Choosing moments to bound the energy of a C₁₀H₁₀ hydrocarbon with one square in the Hubbard model

The molecule is C₁₀H₁₀, with the SMILES C=CC(=C)C=CC1=CC=C1. Its 10 carbons, numbered in that order, have one π orbital each, and the 10 bonds are 1–2–3–4, 5–6–7–8–9–10, 3–5 and 7–10. The Hamiltonian is H = −t Σ hᵢⱼ + U Σ nᵢ↑nᵢ↓, where hᵢⱼ = Σσ (c†ᵢσ cⱼσ + h.c.) hops along a bond. Here t = 1 and U = 1.5, so energies are in units of t.

E₀ is the lowest energy of this finite lattice model with 10 π electrons. Which of eight families of constraints raise a lower bound on it most cheaply?

Bounds are rounded outwards (lower ones down, upper ones up). Unless stated otherwise, gaps and percentages come from the printed numbers.

The Hückel levels are ±2.210, ±1.886, ±1.080, ±0.628 and 0 (twice), so 10 free electrons leave an open shell, with two in the two orbitals at 0, at a total of −11.61. With the interaction, the best determinant found, which breaks spin symmetry with |n↑ − n↓| up to 0.60, gives E₀ ≤ −8.2415, and a Lanczos vector of spin 0 over 63,504 determinants gives E₀ ≤ −8.6207. Their difference, 0.3792, serves as the correlation energy.

A ground state makes the matrix ⟨A†B⟩ positive semidefinite for A, B in any list of operators, and has ⟨A†(Σnᵢ − 10)⟩ = 0, so the least ⟨H⟩ under these conditions is a lower bound. The first list has 1, cᵢσ, nᵢ, nᵢ↑nᵢ↓, cᵢ↑cᵢ↓, the spins Sᵢ and their adjoints. Averaging over spin rotations, particle–hole conjugation and the symmetry (8↔10) leaves 177 unknown moments, and the bound is −11.6079, which up to rounding is no better than dropping the interaction. No state has the optimal moments found. They make atom 2 empty, single and double with probabilities p₀ = 0.000, p₁ = 1.000 and p₂ = 0.000, for which Cauchy–Schwarz limits √(⟨h₁₂⟩² + ⟨h₂₃⟩²) to √(8p₁)(√p₀ + √p₂) = 0.00, yet they have √(1.827² + 0.801²) = 1.99.

At atom 3 the equations of motion are
  [c₃↑, H] = −c₂↑ − c₄↑ − c₅↑ + 1.5n₃↓c₃↑,
  [n₃↓c₃↑, H] = 1.5n₃↓c₃↑ − (n₃↓c₂↑ − S⁻₃c₂↓ + c†₂↓c₃↑c₃↓) − (n₃↓c₄↑ − S⁻₃c₄↓ + c†₄↓c₃↑c₃↓) − (n₃↓c₅↑ − S⁻₃c₅↓ + c†₅↓c₃↑c₃↓).
They suggest some of these eight candidates, each taken together with adjoints, spin-rotated images and i ↔ j:
- Hubbard operators: nᵢ↓cᵢ↑ on the 10 atoms
- bond hops: c†ᵢσ cⱼσ′ on the 10 bonds
- spin-dressed electrons: Sᶻᵢcⱼ↑ + S⁻ᵢcⱼ↓ on the 10 bonds
- charge-dressed electrons: nᵢcⱼ↑ on the 10 bonds
- spin-dressed Hubbard operators: Sᶻᵢ(nⱼ↓ − ½)cⱼ↑ + S⁻ᵢ(nⱼ↑ − ½)cⱼ↓ on the 10 bonds
- distant spin dressings: Sᶻᵢcₖ↑ + S⁻ᵢcₖ↓ on the 10 pairs i, k two bonds apart
- four-site density matrices: ρ ⪰ 0 on the 12 connected sets of four
- stationarity conditions: ⟨[H, A†B]⟩ = 0, true of any eigenstate, for A and B of the form cᵢ↑ or nᵢ↓cᵢ↑

Each round tries every candidate left. The table gives the share of the remaining gap that it closes, and in brackets the moments that it adds. Of those that close at least 2% and a third of the round's largest share, the best per added moment is kept. A row ends when its family is kept, and too large means over 3500 moments. We stop after six rounds. Figures for sets whose bounds aren't printed use unrounded values.

candidate | round 1 | round 2 | round 3 | round 4 | round 5 | round 6
Hubbard operators | 85% (53)
bond hops | 71% (171) | 0.3% (171) | 6% (161) | 1% (143) | 1% (143) | 4% (133)
spin-dressed electrons | 0% (118) | 65% (168)
charge-dressed electrons | 54% (118) | 9% (168) | 6% (252) | 7% (330) | 5% (414)
spin-dressed Hubbard operators | 0% (136) | 12% (168) | 12% (244) | 21% (340)
distant spin dressings | 0% (125) | 56% (183) | 42% (289)
four-site density matrices | too large | too large | too large | too large | too large | too large
stationarity conditions | 0% (72) | 0% (50) | 1% (50) | 1% (50) | 1% (50) | 1% (50)

round | added | moments | largest block | seconds for the kept set | E₀ ≥ | gap/correlation energy
1 | Hubbard operators | 230 | 18 | 0.03 | −9.0782 | 121%
2 | spin-dressed electrons | 398 | 34 | 0.07 | −8.7809 | 42%
3 | distant spin dressings | 687 | 51 | 0.2 | −8.7130 | 24%
4 | spin-dressed Hubbard operators | 1027 | 67 | 0.5 | −8.6940 | 19%
5 | charge-dressed electrons | 1441 | 83 | 1.0 | −8.6905 | 18%
6 | bond hops | 1574 | 83 | 1.4 | −8.6876 | 18%

The spin-dressed electrons work together with the Hubbard operators: they raise the bound by under 0.001 in round 1, but by 0.2973 in round 2. Once the Hubbard operators are in, the gain from bond hops falls from 2.107 to 0.001. Leaving one family out of the final set multiplies its gap by 4.1 (Hubbard operators), 1.62 (spin-dressed electrons), 1.91 (distant spin dressings), 1.22 (spin-dressed Hubbard operators), 1.09 (charge-dressed electrons) and 1.04 (bond hops).

Here are some uncertified moments of the optima found, beside the symmetry-averaged trial state's. Spin correlations are left out where the energy needn't fix them yet.

moment | round 1 | round 2 | round 6 | trial state
⟨n₁↑n₁↓⟩ | 0.145 | 0.161 | 0.164 | 0.166
⟨n₂↑n₂↓⟩ | 0.171 | 0.181 | 0.183 | 0.183
⟨n₃↑n₃↓⟩ | 0.185 | 0.194 | 0.201 | 0.202
⟨n₄↑n₄↓⟩ | 0.109 | 0.131 | 0.141 | 0.154
⟨n₅↑n₅↓⟩ | 0.140 | 0.165 | 0.174 | 0.179
⟨h₁₂⟩ | 1.680 | 1.708 | 1.715 | 1.726
⟨h₂₃⟩ | 0.835 | 0.811 | 0.797 | 0.778
⟨h₃₄⟩ | 1.387 | 1.390 | 1.410 | 1.449
⟨h₃₅⟩ | 0.978 | 0.986 | 0.980 | 0.945
⟨h₅₆⟩ | 1.298 | 1.304 | 1.326 | 1.337
⟨S₁·S₂⟩ | – | −0.425 | −0.420 | −0.424
⟨S₂·S₃⟩ | – | −0.117 | −0.084 | −0.079
⟨S₃·S₄⟩ | – | −0.302 | −0.293 | −0.303
⟨S₃·S₅⟩ | – | −0.168 | −0.140 | −0.124

The mean occupations per one-electron orbital, each rounded on its own, are:

level | round 1 | round 2 | round 6 | trial state
−2.210 | 1.986 | 1.974 | 1.974 | 1.972
−1.886 | 1.981 | 1.971 | 1.972 | 1.970
−1.080 | 1.945 | 1.949 | 1.951 | 1.946
−0.628 | 1.859 | 1.901 | 1.908 | 1.910
0.000 | 1.000 | 1.000 | 1.000 | 1.000
0.628 | 0.141 | 0.099 | 0.092 | 0.090
1.080 | 0.055 | 0.051 | 0.049 | 0.054
1.886 | 0.019 | 0.029 | 0.028 | 0.030
2.210 | 0.014 | 0.026 | 0.026 | 0.028

With the multipliers checked in interval arithmetic, the families kept give −8.6876 ≤ E₀ ≤ −8.6207. For other values of U, here is the bracket with the first list and Hubbard operators, and the share of it that one more family closes. Families that would need 1800 moments or more in the original model are left out.

U | 1 | 2 | 4 | 8 | 16
E₀ ≤ | −9.511 | −7.829 | −5.507 | −3.259 | −1.730
E₀ ≥ | −9.822 | −8.420 | −6.426 | −4.198 | −2.369
bond hops | 0% | 1% | 4% | 4% | 2%
spin-dressed electrons | 65% | 64% | 61% | 61% | 63%
charge-dressed electrons | 8% | 10% | 14% | 18% | 17%
spin-dressed Hubbard operators | 9% | 15% | 25% | 50% | 64%
distant spin dressings | 59% | 54% | 45% | 31% | 15%
stationarity conditions | 0% | 0% | 0% | 0% | 0%